Which solvable potential comes closest to a harmonic trap with a Gaussian dimple?

In the continuum in three dimensions, H = −½∇² + V(r) (ħ = 1, unit mass), with V(r) = r²/2 − 20e^(−0.5r²). With n radial nodes, bound the levels (n = 1, ℓ = 0), (n = 0, ℓ = 2), (n = 1, ℓ = 1) and (n = 2, ℓ = 0) by pointwise comparison with solvable potentials. Errors, in brackets, are relative to the kinetic energy.

Bounds are rounded outwards (lower ones down, upper ones up). Errors and the gap come from the printed numbers.

Let U be V plus the centrifugal term. If U − W ≥ c everywhere, min–max puts each level above c plus W's level, and U − W ≤ c puts it below. Each c is proved in interval arithmetic, for rounded parameters. Only some of the forms tried are listed. On each side the last is the best, leaving aside any that barely improves on a simpler one. Errors are measured from the middle of the node count's interval.

For n = 1, ℓ = 0, U = r²/2 − 20e^(−0.5r²), and a validated node count gives −6.2998 < E < −6.2997, with a kinetic energy near 5.62.
- The Pöschl–Teller form, W = ½[α²s(s − 1)/sinh²(αr) − α²b(b + 1) sech²(αr)], has the level ½[−α²(b − s − 2n)²] if b > s + 2n. With α = 0.65, s = 1 and b = 10.6: W = −25.9753 sech²(0.65r) and U − W ≥ 5.8442, tightest at r ≈ 0.83. Adding ½[−(0.65·7.6)²] ≈ −12.2018 gives E ≥ −6.358 (1.0%).
- The oscillator form, W = ½[s(s − 1)/r² + b²r²], has the level ½[b(4n + 2s + 1)]. With s = 1 and b = 3.66: W = 6.6978r² and U − W ≤ −18.325, tightest at r ≈ 0.98. Adding ½[3.66·7] ≈ 12.810 gives E ≤ −5.51 (14%).
- From above, the search found no gain from moving s away from 1 in the oscillator form.
The gap is 15%. This is how far the two best curves lie from U:
r | 0.15 | 0.34 | 1 | 1.4 | 1.7
probability inside r | 2% | 15% | 46% | 88% | 98%
Pöschl–Teller, below | 0.12 | 0.08 | 0.01 | 0.10 | 0.14
oscillator, above | 1.59 | 1.27 | 0.003 | 1.33 | 4.30

For n = 0, ℓ = 2, U = r²/2 − 20e^(−0.5r²) + 3/r², and a validated node count gives −5.9379 < E < −5.9378, with a kinetic energy near 5.98.
- The Coulomb form, W = ½[s(s − 1)/r² − b/r], has the level ½[−b²/(2n + 2s)²]. With s = 3 and b = 20.4: W = 3/r² − 10.2/r and U − W ≥ −1.603, tightest at r ≈ 0.89. Adding ½[−(20.4/6)²] ≈ −5.780 gives E ≥ −7.39 (24%).
- Pöschl–Teller, with α = 0.65, s = 3 and b = 10.6: W = 1.2675/sinh²(0.65r) − 25.9753 sech²(0.65r) and U − W ≥ 6.2411, tightest at r ≈ 0.90 and 2.4. Adding ½[−(0.65·7.6)²] ≈ −12.2018 gives E ≥ −5.961 (0.39%).
- Oscillator, with s = 3 and b = 3.67: W = 3/r² + 6.73445r² and U − W ≤ −18.36, tightest at r ≈ 0.97. Adding ½[3.67·7] ≈ 12.845 gives E ≤ −5.51 (7.2%).
- The trigonometric Rosen–Morse form, W = ½[s(s − 1)α²/sin²(αr) − bα cot(αr)], has the level ½[−b²/(2n + 2s)² + α²(n + s)²] inside a wall at π/α. With α = 1, s = 4.12 and b = 26.1: W = 6.4272/sin²(r) − 13.05 cot(r) and U − W ≤ −9.254, tightest at r ≈ 0.64 and 1.2. Adding ½[4.12² − (26.1/8.24)²] ≈ 3.471 gives E ≤ −5.78 (2.6%).

For n = 1, ℓ = 1, U = r²/2 − 20e^(−0.5r²) + 1/r², and a validated node count gives −3.1551 < E < −3.1550, with a kinetic energy near 6.41.
- Coulomb, with s = 2 and b = 20.3: W = 1/r² − 10.15/r and U − W ≥ −1.659, tightest at r ≈ 0.89. Adding ½[−(20.3/6)²] ≈ −5.723 gives E ≥ −7.39 (66%).
- Pöschl–Teller, with α = 0.65, s = 2 and b = 10.6: W = 0.4225/sinh²(0.65r) − 25.9753 sech²(0.65r) and U − W ≥ 5.9769, tightest at r ≈ 0.86. Adding ½[−(0.65·6.6)²] ≈ −9.2021 gives E ≥ −3.226 (1.1%).
- Oscillator, with s = 2 and b = 3.35: W = 1/r² + 5.61125r² and U − W ≤ −17.083, tightest at r ≈ 1.2. Adding ½[3.35·9] ≈ 15.075 gives E ≤ −2.00 (18%).
- Trigonometric Rosen–Morse, with α = 1, s = 3.12 and b = 22.3: W = 3.3072/sin²(r) − 11.15 cot(r) and U − W ≤ −7.432, tightest at r ≈ 0.45 and 1.5. Adding ½[4.12² − (22.3/8.24)²] ≈ 4.825 gives E ≤ −2.60 (8.7%).

For n = 2, ℓ = 0, U = r²/2 − 20e^(−0.5r²), and a validated node count gives −0.6782 < E < −0.6781, with a kinetic energy near 6.52.
- Pöschl–Teller, with α = 0.66, s = 1 and b = 10.5: W = −26.29935 sech²(0.66r) and U − W ≥ 5.823, tightest at r ≈ 2.2. Adding ½[−(0.66·5.5)²] ≈ −6.5885 gives E ≥ −0.766 (1.3%).
- Oscillator, with s = 1 and b = 3.02: W = 4.5602r² and U − W ≤ −15.439, tightest at r ≈ 1.3. Adding ½[3.02·11] ≈ 16.610 gives E ≤ 1.18 (28%).
- Trigonometric Rosen–Morse, with α = 0.97, s = 2.21 and b = 18: W = 1.258030345/sin²(0.97r) − 8.73 cot(0.97r) and U − W ≤ −5.178, tightest at r ≈ 0.31 and 1.8. Adding ½[4.0837² − (18/8.42)²] ≈ 6.053 gives E ≤ 0.88 (24%).

By these comparisons, the step from (n = 1, ℓ = 0) up to (n = 0, ℓ = 2) is between −0.5 and 0.6, which leaves their order open.